Building Bazley's bound for ¹Σ⁺, ³Σ⁺ and ³Π in He₂H³⁺ (line with spacings R and 3R/2, R = 1.25 bohr)

Two electrons move in the continuum around fixed nuclei: He(1), He(2) and H lie on a line in that order, with spacings R and 3R/2, where R = 1.25. In atomic units Ĥ = h₁ + h₂ + 1/r₁₂, with h = −∇²/2 − 2/r_He(1) − 2/r_He(2) − 1/r_H. Energies omit the nuclear repulsion, 4/1.25 + 2/1.875 + 2/3.125 ≈ 4.907. The point group is C∞v, of whose rotations about the z axis only multiples of 45° are used to sort the states. In each of the sectors ¹Σ⁺ (totally symmetric), ³Σ⁺ and ³Π (transforming like x), the levels are E₀ ≤ E₁ ≤ …, with each multiplet counted once. Which configurations carry the lower bound on E₀?

Bounds are rounded outwards (lower ones down, upper ones up). Gaps and percentages come from the printed numbers.

The states of h below −0.599 are counted by the eigenvalues above 1 of its Birman–Schwinger kernel. Expanding that in 1950 Sturmians, with a bound on the rest, shows that eigenvalue number 31 is at most 0.979, so there are only 30: 10×σ + 6×π + 3×δ + φ. Gaussian orbitals |i⟩ approximate those, and 4×σ + 2×π more, marked °, allow for correlation. Bounds on their residuals prove h ≥ Σ eᵢ|i⟩⟨i| − 0.599(1 − P), where P projects on all 38. These are the main ones used below, with their radius about the centre of charge, their mean inverse distance from each kind of centre (which shows where they sit) and their e:

orbital | √⟨r²⟩ | ⟨1/r_He(1)⟩ | ⟨1/r_He(2)⟩ | ⟨1/r_H⟩ | e
1σ | 0.954 | 1.39 | 1.64 | 0.44 | −4.402
2σ | 1.26 | 1.54 | 1.33 | 0.46 | −3.222
3σ | 2.10 | 0.44 | 0.72 | 1.12 | −2.052
1π | 1.69 | 0.68 | 0.75 | 0.40 | −2.011
4σ | 2.4 | 0.61 | 0.52 | 0.44 | −1.565
2π | 2.5 | 0.49 | 0.49 | 0.45 | −1.323
5σ | 2.8 | 0.56 | 0.52 | 0.31 | −1.294
3π | 3.5 | 0.37 | 0.41 | 0.29 | −1.047
6σ | 3.7 | 0.35 | 0.46 | 0.48 | −1.024
8σ | 4.5 | 0.32 | 0.28 | 0.28 | −0.829
9σ | 5.1 | 0.31 | 0.29 | 0.20 | −0.729
6π | 6.0 | 0.23 | 0.25 | 0.19 | −0.634
12σ° | 2.8 | 1.56 | 0.64 | 0.64 | −0.289
13σ° | 2.8 | 0.86 | 0.88 | 0.64 | −0.134
8π° | 3.0 | 0.63 | 1.02 | 0.38 | −0.087

Without repulsion a configuration has its bare energy, the sum of its e. A state with an electron outside P is only known to lie above −4.402 − 0.599 = −5.001, a ceiling on every bound from these orbitals. Bazley's projection restores part of the repulsion: by Cauchy–Schwarz, 1/r₁₂ is at least the operator that is (Q r₁₂ Q)⁻¹ on a set Q of configurations and 0 elsewhere, so that replacement lowers every level. A bound is set either by an eigenvalue of the matrix inside Q or by something left outside. Q starts from the lowest configuration. Each later step adds the lowest one outside if that holds the bound down, and otherwise the one that gains most at that step. The first few give a certificate: with their bare energies D on a diagonal and a rounded matrix M ≥ Q r₁₂ Q, completing squares in D + M⁻¹ − x leaves as many negative ones as there are eigenvalues below x. That is done with the exact M⁻¹ and shown rounded, without terms under 0.0005, and rounding M and x can leave it a little below the table's row for the same configurations. The conclusions use each table's last row, and not these short certificates.

¹Σ⁺ has 14·15/2 (σ⊗σ) + 8·9/2 (π⊗π) + 3·4/2 (δ⊗δ) + 1·2/2 (φ⊗φ) = 148 configurations. From above, 256 correlated Gaussians give −7.7275, which leaves 1.0765 to recover from bare (1σ)².

added to Q | its bare energy | bound set by | E₀ ≥ | recovered
(1σ)² | −4.402 − 4.402 = −8.804 | Q's matrix | −7.912 | 82.9%
(2σ)² | −3.222 − 3.222 = −6.444 | Q's matrix | −7.880 | 85.8%
1σ 3σ | −4.402 − 2.052 = −6.454 | Q's matrix | −7.869 | 86.9%
1σ 4σ | −4.402 − 1.565 = −5.967 | Q's matrix | −7.858 | 87.9%
1σ 12σ° | −4.402 − 0.289 = −4.691 | Q's matrix | −7.853 | 88.3%
(1π)² | −2.011 − 2.011 = −4.022 | Q's matrix | −7.849 | 88.7%
1σ 8σ | −4.402 − 0.829 = −5.231 | Q's matrix | −7.845 | 89.1%
all 148 |  | Q's matrix | −7.781 | 95.0%

For the first three, with x = −7.871:

rows of M | rows of M⁻¹, to four decimals | diagonal of D + M⁻¹ − x
1.122  −0.289  0.226 | 0.9519  0.1768  −0.0749 | 0.0189
−0.289  1.460  −0.227 | 0.1768  0.7283  0.0537 | 2.1553
0.226  −0.227  2.336 | −0.0749  0.0537  0.4405 | 1.8575

The quadratic form is about 2.155(v₂ + 0.082v₁ + 0.025v₃)² + 1.856(v₃ − 0.043v₁)² + 0.0010v₁². Outside Q nothing is below 1σ 2σ at −7.624, so E₀ ≥ −7.871, against the table's −7.869.

³Σ⁺ has 14·13/2 (σ⊗σ) + 8·7/2 (π⊗π) + 3·2/2 (δ⊗δ) = 122 configurations. From above, 256 correlated Gaussians give −6.9293, which leaves 0.6947 to recover from bare 1σ 2σ.

added to Q | its bare energy | bound set by | E₀ ≥ | recovered
1σ 2σ | −4.402 − 3.222 = −7.624 | Q's matrix | −7.002 | 89.5%
2σ 3σ | −3.222 − 2.052 = −5.274 | Q's matrix | −6.992 | 91.0%
2σ 13σ° | −3.222 − 0.134 = −3.356 | Q's matrix | −6.988 | 91.6%
2σ 5σ | −3.222 − 1.294 = −4.516 | Q's matrix | −6.984 | 92.1%
2σ 6σ | −3.222 − 1.024 = −4.246 | Q's matrix | −6.981 | 92.6%
1σ 5σ | −4.402 − 1.294 = −5.696 | Q's matrix | −6.978 | 93.0%
2σ 9σ | −3.222 − 0.729 = −3.951 | Q's matrix | −6.975 | 93.4%
all 122 |  | Q's matrix | −6.945 | 97.7%

For the first three, with x = −6.989:

rows of M | rows of M⁻¹, to four decimals | diagonal of D + M⁻¹ − x
1.608  −0.290  −0.158 | 0.6389  0.0714  0.0419 | 0.0039
−0.290  2.628  −0.054 | 0.0714  0.3887  0.0129 | 2.1037
−0.158  −0.054  2.502 | 0.0419  0.0129  0.4026 | 4.0356

The quadratic form is about 4.036(v₃ + 0.010v₁ + 0.003v₂)² + 2.104(v₂ + 0.034v₁)² + 0.0010v₁². Outside Q nothing is below 1σ 3σ at −6.454, so E₀ ≥ −6.989, against the table's −6.988.

³Π has 14·8 (σ⊗π) + 8·3 (π⊗δ) + 3·1 (δ⊗φ) = 139 configurations. From above, 256 correlated Gaussians give −5.8093, which leaves 0.6037 to recover from bare 1σ 1π.

added to Q | its bare energy | bound set by | E₀ ≥ | recovered
1σ 1π | −4.402 − 2.011 = −6.413 | Q's matrix | −5.869 | 90.1%
1σ 3π | −4.402 − 1.047 = −5.449 | Q's matrix | −5.860 | 91.6%
1π 4σ | −2.011 − 1.565 = −3.576 | Q's matrix | −5.856 | 92.3%
2σ 2π | −3.222 − 1.323 = −4.545 | Q's matrix | −5.852 | 92.9%
1σ 8π° | −4.402 − 0.087 = −4.489 | Q's matrix | −5.848 | 93.6%
1σ 6π | −4.402 − 0.634 = −5.036 | Q's matrix | −5.844 | 94.3%
3σ 1π | −2.052 − 2.011 = −4.063 | Q's matrix | −5.841 | 94.7%
all 139 |  | Q's matrix | −5.822 | 97.9%

For the first three, with x = −5.856:

rows of M | rows of M⁻¹, to four decimals | diagonal of D + M⁻¹ − x
1.839  −0.429  −0.226 | 0.5653  0.0707  0.0413 | 0.0083
−0.429  3.384  0.082 | 0.0707  0.3045  −0.0030 | 0.7115
−0.226  0.082  2.953 | 0.0413  −0.0030  0.3419 | 2.6219

The quadratic form is about 2.622(v₃ + 0.016v₁ − 0.001v₂)² + 0.712(v₂ + 0.099v₁)² + 0.0007v₁². Outside Q nothing is below 1σ 2π at −5.725, so E₀ ≥ −5.856.

Taking out of the full Q every configuration with an orbital of one symmetry lowers the bounds by:

orbitals | ¹Σ⁺ | ³Σ⁺ | ³Π
σ | 1.023 (to bare (1σ)²) | 0.679 (to bare 1σ 2σ) | 0.591 (to bare 1σ 1π)
π | 0.023 | 0.005 | 0.591 (to bare 1σ 1π)
δ | under 0.001 | under 0.001 | 0.004
φ | under 0.001 | unused | 0.001

The full bounds took 22 s. In the vector that attains each (uncertified), the slack comes from the projected repulsion and from replacing h by e. Those two parts reach from the unrounded bound up to that vector's own true energy, and so need not add up to the gap to the Gaussians' upper bound. That gap is also given relative to the ionization energy (the ion's ground energy, from a separate trial function, less this level's upper bound: −4.399 + 7.727 = 3.328 for ¹Σ⁺, −4.399 + 6.929 = 2.530 for ³Σ⁺, −4.399 + 5.809 = 1.410 for ³Π).

sector | leading weights | true − projected repulsion | ⟨h₁ + h₂⟩ − bare | gap
¹Σ⁺ | (1σ)² 0.976, (2σ)² 0.011, 1σ 3σ 0.0053 | 1.0116 − 0.9583 = 0.0533 | 0.0077 | 0.0535 (1.6%)
³Σ⁺ | 1σ 2σ 0.991, 1σ 3σ 0.0030, 2σ 3σ 0.0019 | 0.6688 − 0.6594 = 0.0094 | 0.0074 | 0.0157 (0.62%)
³Π | 1σ 1π 0.973, 1σ 3π 0.017, 1σ 2π 0.0031 | 0.5697 − 0.5594 = 0.0103 | 0.0048 | 0.0127 (0.90%)